Pairing of 17 active neutrons in the orbits above ⁵⁶Ni: quasi-spin bounds

Above a frozen core, the model keeps five levels (p3/2, f5/2, p1/2, g9/2, d5/2) at ε = 0, 0.8, 1.1, 3.5, 6 MeV, with room for 2, 3, 1, 5, 3 time-reversed pairs. Of the 17 neutrons, one in d5/2 stays unpaired (seniority 1), and its fixed energy 6 is left out. With p_j pairs in level j, and S₊ = Σ S_j₊ creating a pair in any state,
H = 1.6 p₂ + 2.2 p₃ + 7 p₄ + 12 p₅ − G S₊S₋, G = 1 MeV.
Bound the lowest energy E in this sector.

Bounds are rounded outwards (lower ones down, upper ones up), and the terms that go into them to the safe side. Gaps come from the printed numbers, unless stated otherwise.

Blocking leaves Ω = 2, 3, 1, 5, 2 places for 8 pairs. The levels are quasi-spins 1, 3/2, 1/2, 5/2, 1, with S_j₊S_j₋ = p_j(Ω_j − p_j + 1). The Fermi sea p = (2, 3, 1, 2, 0) gives E ≤ 21 − 1·(2·1 + 3·1 + 1·1 + 2·4) = 7. The total quasi-spin is ≤ 13/2, so its Casimir gives S₊S₋ ≤ 8·6 = 48 and E ≥ 21 − 1·48 = −27. The state φ that attains 48 fills each level to 8/13, and has energy (8/13)·66 − 48 ≤ −7.38.

Cauchy–Schwarz. Here the hole ordering S₊S₋ = S₋S₊ + 3 does better. With weights w = 0.14, 0.22, 0.08, 0.38, 0.18 of sum 1, S₋S₊ ≤ Σ S_j₋S_j₊/w_j, so H ≥ Σ f_j(p_j) − 3 with convex f_j:
f₁ = −(1/0.14)(p + 1)(2 − p), increments 0, 14.29
f₂ = 1.6 p − (1/0.22)(p + 1)(3 − p), increments −2.95, 6.15, 15.24
f₃ = 2.2 p − (1/0.08)(p + 1)(1 − p), increments 14.70
f₄ = 7 p − (1/0.38)(p + 1)(5 − p), increments −0.89, 4.37, 9.63, 14.89, 20.16
f₅ = 12 p − (1/0.18)(p + 1)(2 − p), increments 12.00, 23.11
The 8 smallest increments end at 14.29 (next: 14.70) and give p = (2, 2, 0, 3, 1), so E ≥ 0 − 10.437 − 12.5 − 0.053 + 0.888 − 3 ≥ −25.11.

Pair vibrations (RPA). Close the lowest three levels, with six pairs and energy 7. Let b = S_j₋/√Ω_j above and S_j₊/√Ω_j below. Then b†b is at most the number of excitations and [b, b†] ≤ 1, so Bogoliubov's sum of squares for true bosons, if stable, still bounds H from below. Give the bosons the coupling 0.2, and bound the other 0.8 of G by the Casimir. The modes solve
2/z + 3/(z − 1.6) + 1/(z − 2.2) + 5/(7 − z) + 2/(12 − z) = 1/0.2.
At z = 5.458 the left side is at most 0.3665 + 0.7777 + 0.3070 + 3.2426 + 0.3058 < 1/0.2, so this chemical potential is stable, and the roots below that are ≤ 0.29, 1.994 and 3.223. Their shifts from the closed levels give the zero-point energy, and the two extra pairs count at the chemical potential, so E ≥ 7 + 2·5.458 − (0.29 − 0) − (1.994 − 1.6) − (3.223 − 2.2) − 0.8·48 ≥ −22.20.

Two-level pieces. Write H as a sum of four pieces, each with one step of the spectrum and a share of G, so that E is at least the sum of their minima. With q pairs above level k, a piece is tridiagonal in q, for two quasi-spins that Perron–Frobenius makes maximal.
k | piece | quasi-spins | q | lowest ≥
1 | 1.6 q − 0.06 S₊S₋ | 1, 11/2 | 6 to 8 | 7.175
2 | 0.6 q − 0.06 S₊S₋ | 5/2, 4 | 3 to 8 | −0.265
3 | 4.8 q − 0.51 S₊S₋ | 3, 7/2 | 2 to 7 | −6.605
4 | 5 q − 0.37 S₊S₋ | 11/2, 1 | 0 to 2 | −13.906
Piece 1 has diagonal (7.32, 8.98, 10.88) and off-diagonal −0.06·(√70, 8). Shifted by −7.175, its pivots are 0.145, 0.0671, 0.27 > 0.
Piece 2 has diagonal (0.42, 0.72, 1.26, 2.04, 3.06, 4.32) and off-diagonal −0.06·(10, √160, √162, √112, √40). Shifted by 0.265, its pivots are 0.685, 0.459, 0.271, 0.156, 0.734, 4.4 > 0.
Piece 4 has diagonal (−11.84, −8.69, −4.06) and off-diagonal −0.37·(8, √70). Shifted by 13.906, its pivots are 2.07, 0.975, 0.019 > 0.
Summing all four, E ≥ −13.61.

Barta. No off-diagonal element of H is positive, so E is at least the least local energy Hψ/ψ of any ψ > 0. With the amplitude Π x_j^p_j on each placement of the 8 pairs, Hψ/ψ = Σ 2ε_j p_j − G[8 + (Σ p_j/x_j)(Σ (Ω_j − p_j) x_j)]. For x = 1, 0.916, 0.885, 0.635, 0.406, the five lowest of the 58 fillings p and the highest are
(2, 3, 1, 0, 2): 31 − 1·(8 + 11.332·3.175) ≥ −12.98
(2, 3, 1, 2, 0): 21 − 1·(8 + 9.555·2.717) ≥ −12.97
(0, 0, 1, 5, 2): 61.2 − 1·(8 + 13.93007·4.748) ≥ −12.94
(1, 0, 0, 5, 2): 59 − 1·(8 + 13.8002·4.633) ≥ −12.94
(0, 1, 0, 5, 2): 60.6 − 1·(8 + 13.892·4.717) ≥ −12.93
(0, 2, 1, 5, 0): 40.4 − 1·(8 + 11.188·3.728) ≥ −9.31
So E ≥ −12.98.

The projected BCS state (S₁₊ + 0.9 S₂₊ + 0.86 S₃₊ + 0.59 S₄₊ + 0.39 S₅₊)⁸|blocked⟩/8! has a squared norm of about 5.37, the t⁸ coefficient of (1 + t)² (1 + 0.81 t)³ (1 + 0.7396 t) (1 + 0.3481 t)⁵ (1 + 0.1521 t)². It has ⟨p⟩ ≈ 1.59, 2.26, 0.736, 2.75, 0.662 and, from unrounded values, Σ 2ε_j⟨p_j⟩ ≤ 32.45374 and ⟨S₊S₋⟩ ≥ 43.97607, so E ≤ 32.45374 − 1·43.97607 ≤ −11.5223. Barta's least and greatest local energies Hψ/ψ for a converged ψ > 0 (58 components, 20 ms) give −11.5291 ≤ E ≤ −11.5290, with ⟨p⟩ ≈ 1.59, 2.26, 0.736, 2.75, 0.667. That upper bound is a gain of 18.529 MeV on the sea, of which this projected state misses 0.036%.

The column G = 1 gives the gap from each lower bound above to −11.5290, as a share of that gain. The other two use their own gains, and retuned, unrounded bounds.
method | G = 0.25 | G = 1 | G = 4 | time
Casimir | 655% | 83% | 16% | <1 ms
Cauchy–Schwarz | 226% | 73% | 54% | 40 ms
bosons | 226% | 58% | 12% | 0.1 s
two-level pieces | 126% | 11% | 0.52% | 50 ms
Barta | 89% | 7.8% | 0.36% | 20 ms